The Lipkin–Meshkov–Glick model with 30 fermions: bounds from sums of squares

30 fermions occupy two 30-fold levels a distance 8 apart, in the multiplet of largest quasi-spin. They have the pair-scattering term −(S₊² + S₋²)/2 and a one-body mixing −8 S_x. On the 31 states of S = 15, with [S_x, S_y] = iS_z,
H = −S_x² + S_y² − 8 S_x + 8 S_z.
Bound the lowest eigenvalue E.

Bounds are rounded outwards (lower ones down, upper ones up). Gaps and percentages come from the printed numbers, unless stated otherwise.

A coherent state along the unit vector n has ⟨S_x²⟩ = 217.5 n_x² + 7.5, so ⟨H⟩ = −217.5 n_x² + 217.5 n_y² − 120 n_x + 120 n_z. At n = (√0.953775, 0, −0.215), E ≤ −350.43. At the unrounded minimum the curvatures of ⟨H⟩/S are 35.85 and 66.19, so harmonic fluctuations would lower its −350.440 by (√66.19 − √35.85)²/4, to −351.594 (uncertified). With m the projection on the unrounded best n, the states m = 14 and 13 lie 51.0 and 99.2 above m = 15, and |⟨15|H|13⟩| ≈ 10.9. Mixing m ≥ 13 gives E ≤ −351.626, m ≥ 11 gives E ≤ −351.668 and m ≥ 7 gives E ≤ −351.670.

Berezin–Lieb. H is an integral over coherent-state projectors, which resolve the identity, of a function found by S_x → 16 n_x and S_x² → 16·16.5 n_x² − 8. So E is at least that function's minimum on the sphere. The function is −264 n_x² + 264 n_y² − 128 n_x + 128 n_z. Adding 330 (n² − 1) and completing squares, E ≥ −330 − 64²/66 − 64²/330 ≥ −404.48.

Real squares. Adding 1.264 times the Casimir S_x² + S_y² + S_z² = 240 gives H + 303.36 = 0.264 S_x² + 2.264 S_y² + 1.264 S_z² − 8 S_x + 8 S_z. Completing each square, E ≥ −303.36 − 4²/0.264 − 4²/1.264 ≥ −376.63. Equality would need the sharp values S_x ≈ 15.2, S_y = 0 and S_z ≈ −3.16, against ΔS_y ΔS_z ≥ |⟨S_x⟩|/2 ≈ 7.6.

Complex squares are positive too, and bring in the commutators:
A = 0.2176 S_x − 0.065 iS_y − 3.182, A†A = 0.04734976 S_x² + 0.004225 S_y² − 1.3848064 S_x + 0.014144 S_z + 10.125124,
B = 1.2176 S_z − 1.636 iS_y + 3.9675, B†B = 2.676496 S_y² + 1.48254976 S_z² − 1.9919936 S_x + 9.661656 S_z + 15.74105625.
With 1.2176 times the Casimir,
H + 292.224 = 0.2176 S_x² + 2.2176 S_y² + 1.2176 S_z² − 8 S_x + 8 S_z = A†A/0.2176 + B†B/1.2176 + r S_y² − 3.182²/0.2176 − 3.9675²/1.2176,
where r = 2.2176 − 0.065²/0.2176 − 1.636²/1.2176 ≈ 1.0×10⁻⁵ > 0. So E ≥ −292.224 − 3.182²/0.2176 − 3.9675²/1.2176 ≥ −351.683.

Diagonalization gives E ≤ −351.67045, which is about 1.23 below the best coherent state's −350.440. Gaps are shares of that 1.23. The ground state's unrounded moments give ⟨A†A/0.2176⟩ ≈ 0.012, ⟨B†B/1.2176⟩ ≈ 0.00028 and ⟨r S_y²⟩ ≈ 5.6×10⁻⁵. The harmonic estimate is too high by 6.2%. The best sums of squares of polynomials of degree d in the spin give these bounds, beside the (uncertified) moments of their dual solutions. Each row has its own certificate, which isn't printed, so d = 1 can beat the rounded squares above.
d | operators | E ≥ | gap | ⟨S_x²⟩ | ⟨S_y²⟩ | ⟨S_z²⟩ | ⟨S_x⟩ | ⟨S_z⟩ | time
1 | 4 | −351.68278 | 1.0% | 214.13 | 5.44 | 20.43 | 14.62 | −3.26 | 20 ms
2 | 9 | −351.67046 | 0.00081% | 214.15 | 5.46 | 20.40 | 14.62 | −3.26 | 60 ms
exact | – | −351.67046 | – | 214.15 | 5.46 | 20.40 | 14.62 | −3.26 | –

For other spins, with the linear terms multiplied by S/15, the energy, that scale and each method's gap are below. The row S = 15 uses the figures above, and the others unrounded ones.
S | E ≤ | scale | Berezin–Lieb | real squares | d = 1 | d = 2
7/2 | −18.13 | 0.326 | 4125% | 1760% | 1.7% | 0.053%
15/2 | −86.46 | 0.636 | 4265% | 1953% | 1.7% | ≤0.01%
15 | −351.67 | 1.23 | 4293% | 2029% | 1.0% | 0.00081%
30 | −1418.49 | 2.42 | 4296% | 2064% | 0.54% | ≤0.01%
60 | −5697.76 | 4.81 | 4298% | 2082% | 0.28% | ≤0.01%